Bounds on ground-state correlations in the extended Hubbard model on the chain at n = 3/5

Spin-½ electrons move on an infinite one-dimensional lattice. The bonds are j–(j+1). Each site has two bonds.

  H = Σ_bonds [−t T_ij + V n_i n_j] + Σ_sites U d_i,

with T_ij = Σ_σ (c†_iσ c_jσ + h.c.), n_i = n_i↑ + n_i↓ and d_i = n_i↑ n_i↓. Here t = 1, V = 1.5 and U = 6. There are n = 3/5 electrons per site, and e is the ground-state energy per site. What can be proved about ⟨d_0⟩ and ⟨S_0·S_1⟩, with S_i the spin at i, and about other local means, in any ground state averaged over the translations and point symmetries of H?

Bounds and proved ranges are rounded outwards (lower ends down, upper ends up), and a tiny safety margin can shift even round values. Percentages and ratios come from the printed numbers.

Averaging also over spin rotations changes none of the means bounded here. The state's expectation values (moments) have the given density, and obey four more kinds of constraint. Minimizing and maximizing a mean over all symmetric moments that do so is a semidefinite program, whose dual certifies the range.

Positivity: ⟨O†O⟩ ≥ 0 for every O on one bond, and for all linear combinations of the following. Operators are taken from windows: those of radius 0 to 7, counted in bonds, around the site 0 hold 1, 3, 5, 7, 9, 11, 13 and 15 sites. The largest supplies c_i; b_i. That of radius 4 supplies S_i; {n_i, n_i²}; c_i c_i; c†_i c_j; c_i c_j; ñ_i c_j; S_i c_j; c†_i c_j c_j; S_i S_j; S_i c_l; ñ_i c_l. Here a pair i, j is a bond; l is two bonds from i; ñ_i = n_i − 1; b_iσ = (2n_i,−σ − 1)c_iσ. Adjoints and all spin components are included. Positivity is also imposed for all O on the sites 0 1 2. These involve 759 moments and give e ≥ −0.4342.

Energy: a ground state lies below every trial state. Uncorrelated sites, filled at random so as to minimize just the on-site terms, have energy 0.54. A Hartree–Fock state in a quadrupled cell (local spins up to 0.23, hardly any net spin) gives e ≤ −0.2513. Matrix-product states of bond dimension 16, 40 and 100 give e ≤ −0.3862, −0.3895 and −0.3900. So the moments' energy is held below −0.3900.

Stationarity: ⟨[H, O]⟩ = 0 for every number-conserving O. A search among O of low degree gave seven independent equations with no new moments, raising the bound to −0.4334.

Stability: the state is a ground state of H − μN for some chemical potential μ, so ⟨O†[H − μN, O]⟩ ≥ 0. This is imposed for linear combinations of one-site operators from the window of radius 4. Since μ is unknown, they have to conserve N. For Hermitian O it is the sum rule ⟨[O, [H, O]]⟩ ≥ 0, and with X_ij = Σ_σ (c†_iσ c_jσ + h.c.) n_i,−σ:
  O = d_0 gives 2⟨X_01⟩ ≥ 0;
  O = n_0 gives 2⟨T_01⟩ ≥ 0.

The table has the proved ranges as constraints are added, and then as some are weakened again.
constraints | ⟨d_0⟩ | ⟨S_0·S_1⟩ | seconds
single bonds and energy | 0.0000 to 0.1051 | −0.226 to 0.058 | <0.1
positivity and energy | 0.0042 to 0.0471 | −0.154 to −0.055 | 5
+ stationarity | 0.0129 to 0.0341 | −0.144 to −0.056 | 5
+ stability | 0.0129 to 0.0341 | −0.144 to −0.056 | 5
all four, with the mean-field ceiling −0.2513 | 0.0000 to 0.0561 | −0.169 to 0.059 | 5
no energy ceiling | 0.0000 to 0.3001 | −0.242 to 0.151 | 4
no energy ceiling and no stability | 0.0000 to 0.3001 | −0.242 to 0.151 | 4
For ⟨d_0⟩, stationarity narrows the range by 51%. With no ceiling it is 14 times as wide. For ⟨S_0·S_1⟩, stationarity narrows the range by 11%. With no ceiling it is 4.5 times as wide.

With all constraints, and P_ij = c†_i↑ c†_i↓ c_j↓ c_j↑ + h.c., the proved ranges are these, beside uncertified values.
mean | bonds apart | proved range | best trial state | mean field
⟨d_0⟩ | 0 | 0.0129 to 0.0341 | 0.0240 | 0.0383
⟨T_01⟩ | 1 | 0.789 to 0.941 | 0.880 | 0.837
⟨T_02⟩ | 2 | 0.193 to 0.542 | 0.419 | 0.318
⟨T_03⟩ | 3 | −0.208 to 0.242 | 0.080 | 0.008
⟨T_04⟩ | 4 | −0.372 to 0.202 | −0.123 | −0.151
⟨S_0·S_1⟩ | 1 | −0.144 to −0.056 | −0.115 | −0.057
⟨S_0·S_2⟩ | 2 | −0.188 to 0.000 | −0.090 | −0.060
⟨S_0·S_3⟩ | 3 | −0.213 to 0.200 | 0.024 | 0.001
⟨S_0·S_4⟩ | 4 | −0.244 to 0.250 | 0.007 | 0.050
⟨n_0 n_1⟩ | 1 | 0.192 to 0.252 | 0.231 | 0.238
⟨n_0 n_2⟩ | 2 | 0.306 to 0.431 | 0.367 | 0.343
⟨n_0 n_3⟩ | 3 | 0.251 to 0.442 | 0.353 | 0.356
⟨n_0 n_4⟩ | 4 | 0.241 to 0.480 | 0.355 | 0.356
⟨P_01⟩ | 1 | 0.010 to 0.048 | 0.031 | 0.053
⟨P_02⟩ | 2 | −0.022 to 0.038 | 0.007 | 0.017
⟨P_03⟩ | 3 | −0.047 to 0.046 | −0.001 | 0.003

The sign of the spin correlation is antiferromagnetic for ⟨S_0·S_1⟩, and left open for ⟨S_0·S_2⟩, ⟨S_0·S_3⟩ and ⟨S_0·S_4⟩. The ranges exclude the mean-field value of ⟨d_0⟩ and ⟨P_01⟩. The energy itself is known to 4.7% of the 0.9300 gained over the uncorrelated sites: −0.4334 ≤ e ≤ −0.3900.